The best shape of cluster for the spinless t–V model on the honeycomb lattice at n = 1/2

Spinless fermions move on an infinite two-dimensional lattice with sites A and B in each cell. Each cell's bonds, with the far end's cell offset in brackets, are A–B, B–A(1,0), B–A(0,1). Each site has three bonds.

  H = Σ_bonds [−t T_ij + V q_i q_j],

with T_ij = c†_i c_j + h.c. and q_i = n_i − ½. Here t = 1 and V = 4. There are n = 1/2 fermions per site, or 1 per cell, and e is the ground-state energy per site.

Which of these clusters of eight sites gives the highest lower bound on e? Sites are named by position, so B10 is site B of cell (1,0).
  (a) A02 B02 A03 B11 A12 B20 A21 B21
  (b) A01 B01 A02 B10 A11 A20 B20 A21
  (c) A01 B01 A02 B02 A03 B10 A11 B11
  (d) A01 B01 B02 A10 B10 A11 B11 A12
  (e) A01 B01 A02 A10 B10 A11 B11 A12
  (f) A01 B01 B10 A11 B11 A20 B20 A21
  (g) A00 B00 A01 B01 A02 A10 B10 A11
  (h) A00 B00 A01 B01 A10 B10 A11 B11
  (i) A01 B01 A02 B02 B10 A11 B11 A12

Bounds are rounded outwards (lower ones down, upper ones up). Gaps come from the printed numbers.

Averaging a ground state over the lattice's symmetries keeps its energy and gives equivalent terms equal means. All sites are equivalent. So if a cluster operator h has the same total coefficient, for each type of term, as one cell of H, then 2e = ⟨h⟩, which is at least the lowest level λ of h over all sectors of particle number. Particle–hole symmetry makes a chemical potential unnecessary. A cluster's means refer to the lowest state of h, or to a mixture if there are several. A cell has three bonds, so with the sites numbered as listed, equal weights are:
cluster | bonds | shape | weight of a bond | of a site
(a) | 12 23 25 45 47 67 78 | tree | 3/7 | 1/4
(b) | 12 23 25 45 46 67 78 | tree | 3/7 | 1/4
(c) | 12 23 27 34 45 67 78 | tree | 3/7 | 1/4
(d) | 12 26 38 45 56 67 78 | tree | 3/7 | 1/4
(e) | 12 23 26 45 56 67 78 | tree | 3/7 | 1/4
(f) | 12 24 34 36 45 58 67 78 | 6-ring, two dangling sites | 3/8 | 1/4
(g) | 12 23 26 34 45 48 67 78 | 6-ring, two dangling sites | 3/8 | 1/4
(h) | 12 23 25 34 47 56 67 78 | 6-ring, two dangling sites | 3/8 | 1/4
(i) | 12 23 26 34 48 56 67 78 | 6-ring, two dangling sites | 3/8 | 1/4

Upper bounds come from trial states. Uncorrelated sites, filled at random, have energy 0. A Hartree–Fock state (densities that differ by up to 0.91 on equivalent sites) gives e ≤ −1.6796. Separate strips holding 11/12 of the bonds, in matrix-product states of bond dimension 20, give e ≤ −1.6609. A gap is the distance from a lower bound to −1.6796, relative to the energy 1.6796 gained over the uncorrelated sites.

N lists the particle numbers in one optimal mixture, with uncertified probabilities.
cluster | equal weights | optimized weights | gap | N | seconds
(a) | −1.8163 | −1.7723 | 5.5% | 2 (0.01), 4 (0.98), 6 (0.01) | 0.1
(b) | −1.8708 | −1.7886 | 6.5% | 3 (0.475), 4 (0.050), 5 (0.475) | 0.3
(c) | −1.8468 | −1.7435 | 3.8% | 3 (0.017), 4 (0.966), 5 (0.017) | 0.3
(d) | −1.9694 | −1.7676 | 5.2% | 3 (0.025), 4 (0.950), 5 (0.025) | 0.2
(e) | −1.8707 | −1.7352 | 3.3% | 3 (0.473), 4 (0.053), 5 (0.474) | 0.2
(f) | −1.8938 | −1.7663 | 5.2% | 2 (0.005), 3 (0.011), 4 (0.967), 5 (0.011), 6 (0.006) | 0.2
(g) | −1.7940 | −1.7539 | 4.4% | 2 (0.01), 3 (0.49), 5 (0.49), 6 (0.01) | 0.1
(h) | −1.8299 | −1.7665 | 5.2% | 2 (0.01), 4 (0.98), 6 (0.01) | 0.1
(i) | −1.8349 | −1.7417 | 3.7% | 3 (0.01), 4 (0.98), 5 (0.01) | 0.2

Cluster (e) is best after optimization, while with equal weights (g) is best. More bonds do not settle it: (f) has 8, against 7 in (e). Reweighting helps (d) most, by 0.2018.

The weights of (b) round to
  h = −1.89(T_12 + T_23)/2 − 0.49 T_25 − 0.54 T_45 − 0.08 T_67 + 3.87(q_1 q_2 + q_2 q_3)/2 + 7.44 q_2 q_5 − 0.23 q_4 q_5 + 0.95 q_4 q_6 − 0.03 q_6 q_7.
With 0, 1, 2, … fermions the lowest levels are about 3.00, −3.10, −3.575, −3.577, −3.577, −3.577, −3.575, −3.10, 3.00. The proved minimum gives e ≥ −3.5773/2 ≥ −1.7887. A separate certificate, not shown, has less rounded coefficients, and its own minimum over all particle numbers gives −1.7886.

The weights of (i) round to
  h = −1.21(T_12 + T_56)/2 − 1.15(T_23 + T_67)/2 − 0.49 T_26 − 0.08(T_34 + T_78)/2 − 0.07 T_48 + 1.51(q_1 q_2 + q_5 q_6)/2 + 3.14(q_2 q_3 + q_6 q_7)/2 + 6.92 q_2 q_6 + 0.86(q_3 q_4 + q_7 q_8)/2 − 0.43 q_4 q_8.
The levels are about 3.00, −2.26, −3.23, −3.483, −3.483, −3.483, −3.23, −2.26, 3.00. The proved minimum gives e ≥ −3.4834/2 = −1.7417.

For (e), h is the sum over rows of the coefficient times the average of the operators.
operators | equal share | mean at equal shares (uncertified) | optimized coefficient, rounded
T_ij, total −3:
  T_12, T_23 | 2/7 | 0.42 | −0.91
  T_26 | 1/7 | 0.24 | −0.57
  T_45, T_78 | 2/7 | 0.70 | −0.29
  T_56, T_67 | 2/7 | 0.30 | −1.23
q_i q_j, total 12:
  q_1 q_2, q_2 q_3 | 2/7 | −0.22 | 1.43
  q_2 q_6 | 1/7 | −0.18 | 6.13
  q_4 q_5, q_7 q_8 | 2/7 | −0.23 | −0.07
  q_5 q_6, q_6 q_7 | 2/7 | −0.17 | 4.51
The levels are about 3.00, −2.67, −3.19, −3.470, −3.471, −3.470, −3.19, −2.67, 3.00. The proved minimum gives e ≥ −3.4707/2 ≥ −1.7354. A separate certificate with less rounded coefficients gives −1.7352. Equal weights let ⟨T_45⟩ exceed ⟨T_26⟩ by 0.46, and the optimum brings both to about 0.33.

The gap 0.0556 of (e) splits among the terms of H by the difference of their uncertified means:
term | coefficient per site | mean in the bound | in the best trial state | part of the gap
T_ij | −1.5 | 0.3253 | 0.2298 | 0.1433
q_i q_j | 6 | −0.2079 | −0.2225 | −0.0876
These approximate parts add up to 0.0557.

Two shapes can share H, each adding its own λ. Pairing (e) with (a), (b), (c), (d), (f), (g), (h) or (i) gains nothing at this precision.

Result: −1.7352 ≤ e ≤ −1.6796, a gap of 3.3%. The lower bound comes from the separate certificate for cluster (e).

With V set to zero, the optimized bounds become (a) −0.8661, (b) −0.8661, (c) −0.8661, (d) −0.8661, (e) −0.8634, (f) −0.8661, (g) −0.8486, (h) −0.8661 and (i) −0.8661, so now (g) is best.